Ground-state bootstrap of two coupled Kerr oscillators with two-photon driving

Bosonic modes a and b have, with no cut-off on the number of quanta,
  H = a†²a² + 0.25(a†² + a²) + b†²b² + 0.25(b†² + b²) + 0.5a†b†ab.
Bound its lowest eigenvalue E₀ on both sides.

Bounds, including derived ones, are rounded outwards (lower ones down, upper ones up). Widths and growth factors come from the printed numbers, and keep two significant digits.

Means are taken in a ground state, averaged over b → −b, a → −a, (a, b) → (b, a) and complex conjugation, so they are real. The equations of motion are
  [a, H] = 2a†a² + 0.5b†ab + 0.5a†
  [b, H] = 0.5a†ab + 2b†b² + 0.5b†
Stationarity, ⟨[O, H]⟩ = 0, gives
  O = a²: 4⟨a†a³⟩ + ⟨b†a²b⟩ + 2⟨a²⟩ + ⟨a†a⟩ + 0.5 = 0
  O = b²: ⟨a†ab²⟩ + 4⟨b†b³⟩ + 2⟨b²⟩ + ⟨b†b⟩ + 0.5 = 0
No operator lowers the ground energy, so ⟨O†[H, O]⟩ ≥ 0:
  O = a: −2⟨a†²a²⟩ − 0.5⟨a†b†ab⟩ − 0.5⟨a²⟩ ≥ 0
  O = a†: 2⟨a†²a²⟩ + 0.5⟨a†b†ab⟩ + 0.5⟨a²⟩ + 4⟨a†a⟩ + 0.5⟨b†b⟩ ≥ 0
  O = a†a: −⟨a²⟩ ≥ 0
  O = a†b: 1.5⟨a†²b†a²b⟩ − 1.5⟨a†b†²ab²⟩ + 0.5⟨b†a²b⟩ − 0.5⟨a†ab²⟩ + 3⟨a†b†ab⟩ − 1.5⟨b†²b²⟩ − 0.5⟨b²⟩ ≥ 0

For a short certificate, H equals −0.1243 + Σ v†Gv, where the positive pivots of G's Gaussian elimination show that it is a sum of squares:
  v = (b², a², b†b, a†a, 1), G = [0.99811, 0.0106, 0, −0.0389, 0.25; 0.0106, 0.99811, −0.0389, 0, 0.25; 0, −0.0389, 0.00189, 0.0001, −0.009645; −0.0389, 0, 0.0001, 0.00189, −0.009645; 0.25, 0.25, −0.009645, −0.009645, 0.1243], pivots ≈ 1.0, 1.0, 3.7×10⁻⁴, 3.4×10⁻⁴, 3.8×10⁻⁴
    v†Gv = a†²a² − 0.0389(a†²b†b + b†a²b) + 0.0106(a†²b² + b†²a²) − 0.0389(a†b†²a + a†ab²) + 0.0002a†b†ab + b†²b² + 0.25(a†² + a²) − 0.0174a†a + 0.25(b†² + b²) − 0.0174b†b + 0.1243
  v = (ab, b†a, a†b), G = [0.465, 0.0389, 0.0389; 0.0389, 0.0174, −0.0106; 0.0389, −0.0106, 0.0174], pivots ≈ 0.47, 0.014, 5.8×10⁻⁴
    v†Gv = 0.0389(a†²b†b + b†a²b) − 0.0106(a†²b² + b†²a²) + 0.0389(a†b†²a + a†ab²) + 0.4998a†b†ab + 0.0174a†a + 0.0174b†b
So E₀ ≥ −0.1243.

By themselves, squares O†O with O above degree 2 add nothing, since their leading terms can't cancel. They count in the rows that impose both ⟨O†O⟩ ≥ 0 and ⟨O†[H, O]⟩ ≥ 0. The table has the least and greatest ⟨H⟩ that the constraints allow, for all O up to a degree, from exactly checked semidefinite duals. The width between them is relative to 0.0238, the best upper bound's gain over the best coherent state, whose energy is about −0.1.

constraints | free moments | lower | upper | width | seconds
squares only | 9 | −0.123794 | none | — | 0.03
both, degree 2 | 12 | −0.123794 | −0.0934 | 1.3 | 0.09
both, degree 3 | 25 | −0.12377080 | −0.1213 | 0.10 | 0.2
both, degree 4 | 43 | −0.1237698370 | −0.1237686 | 5.2×10⁻⁵ | 0.6
both, degree 5 | 69 | −0.1237698370 | −0.1237698369 | 4.2×10⁻⁹ | 3

A trial state with 30 oscillator states a mode gives E₀ ≤ −0.1237698369. With constraints left out at degree 4, and a looser tolerance that alone can cost up to 3×10⁻¹⁰, each bound's distance from the opposite end of the best interval, [−0.1237698370, −0.1237698369], grows by the factor in brackets:

restriction | lower | upper
O above degree 2 only annihilates | −0.123792 (×2.2×10⁵) | −0.1104 (×11000)
O above degree 2 has at most one creation operator | −0.1237698456 (×87) | −0.12299 (×630)
no O above degree 2 mixes modes | −0.12377008 (×2400) | −0.1174 (×5100)
⟨O†[H, O]⟩ ≥ 0 only to degree 3, stationarity kept | −0.1237698371 (×2.0) | −0.1237686 (×1.0)
⟨O†O⟩ only to degree 3 | −0.1237698417 (×48) | −0.1217 (×1700)

With ⟨H⟩ at most the trial state's energy, the constraints bound other means, beside uncertified values.

mean of | certified at degree 4 | an optimum with squares only
a†a | [0.05910, 0.05911] | 0.059
a†²a² | [0.06031, 0.06032] | 0.060
a†² + a² | [−0.49043, −0.49042] | −0.49
a†b†ab | [0.001615, 0.001616] | 0.0016

The best coherent state, rounded to a = 0.4i and b = 0.4i, gives E₀ ≤ −0.0960. On the Fock states |0, 0⟩, |0, 2⟩, |2, 0⟩, |2, 2⟩, |4, 0⟩,
  H = [0, 0.25√2, 0.25√2, 0, 0; 0.25√2, 2, 0, 0.25√2, 0; 0.25√2, 0, 2, 0.25√2, 0.5√3; 0, 0.25√2, 0.25√2, 6, 0; 0, 0, 0.5√3, 0, 12],
and the vector (1, −0.17, −0.18, 0.02, 0.01) gives E₀ ≤ −0.1218. The ratio ⟨a†²a²⟩/⟨a†a⟩² is in [17.2610, 17.2698], so the quanta are bunched. The variance of a + a† is in [0.6277, 0.6278], below the vacuum's 1. The covariance of a†a and b†b is negative, in [−0.001879, −0.001876].